A Landau-level droplet of four spin-polarized fermions at L = 11 with inverse-square repulsion: bounds from smaller clusters

Four spin-polarized fermions in the plane are restricted to one Landau level, with orbitals of angular momentum 0, 1, 2, … and total angular momentum L = 11, which leaves 6 states. A pair of relative angular momentum m (odd) has the energy V_m = 1/m, which is 1/r² in the lowest level, scaled. Bound the least interaction energy E.

After allowing for any numerical error, bounds are rounded outwards (lower ones down, upper ones up), the certificate's constant down, and the first term of each S(x) up. Gaps come from the printed numbers.

The energy is Σ V_m n_m, where n_m ≥ 0 is the mean number of pairs with that m, so conditions on the n_m bound it from below. The m of the 6 pairs sum to 4/2 times the part of L that isn't in the centre of mass, so Σ m n_m ≤ 4·11/2 = 22, a mean m ≤ 11/3. The optimum, on the convex hull of V_m, is n₃ = 4 and n₅ = 2, with V₃ = 1/3 and V₅ = 0.2, so E ≥ 4·(1/3) + 2·0.2 → 1.73.

The guiding-centre structure factor at wave number √x is a mean square. Averaged over directions, that says S(x) = 2 exp(x/2) + Σ n_m L_m(x) ≥ 0, with Laguerre's L_m. With the first term rounded up, that optimum has S(1) ≈ 3.3 + 4·(−0.667) + 2·(−0.467) ≈ −0.3. Imposing it at 19 points up to x = 5 gives 1.85, at n₁ ≈ 0.0753, n₃ ≈ 4.89 and n₇ ≈ 1.04 (rounded afterwards). The rounded certificate is V_m ≥ 1.139 − 0.139 m + 0.583 L_m(1) for m = 1, 3, …, 11, so E ≥ 6·1.139 − 0.139·22 − 0.583·3.3 ≥ 1.85.

Clusters give another bound. Let e_k(M) be the least energy of k particles with angular momentum M. Any k of the four have the same energy per pair as the whole, and a mean internal M ≤ 11(k − 1)/3, so the lower convex hull of e_k over all M ≤ 11 bounds that energy. Only M near the mean are listed, but the hull also takes in the others, bounded by diagonalization or by the hull for k − 1.
k = 3, mean M ≤ 22/3: for M = 3 to 11, e₃ ≥ 2.5, 2.5, 2, 1.3, 1.3, 1.3, 0.7543, 0.7543, 0.7236. The one internal state at M = 6 has (9 V₁ + 30 V₃ + 9 V₅)/16. The hull rests on M = 6 and 9, so E ≥ (6/3)·[(5/9)·1.3 + (4/9)·0.7543] ≥ 2.11.

From above, the best single configuration, in the orbitals 1, 2, 3, 5, has n₁, n₃, …, n₁₁ ≈ 2.02, 2.02, 1.42, 0.55, 0, 0 and, from all its unrounded n_m, E ≤ 3.05. Diagonalization gives 1.54, 2.57, 1.29, 0.55, 0.05, 0 and E ≤ 2.74, with one unit of L in the centre of mass.
bound | largest matrix | E ≥ | gap/2.74 | time
pairs | 1 | 1.73 | 37% | –
pairs and S(x) | 1 | 1.85 | 32% | 1 ms
k = 3 | 10 | 2.11 | 23% | 10 ms

For L = 8 to 13, the best of these methods, rerun at each L, put E in [3.13, 3.94], [2.59, 3.34], [2.35, 2.74], [2.11, 2.74], [1.87, 2.47], [1.62, 2.42].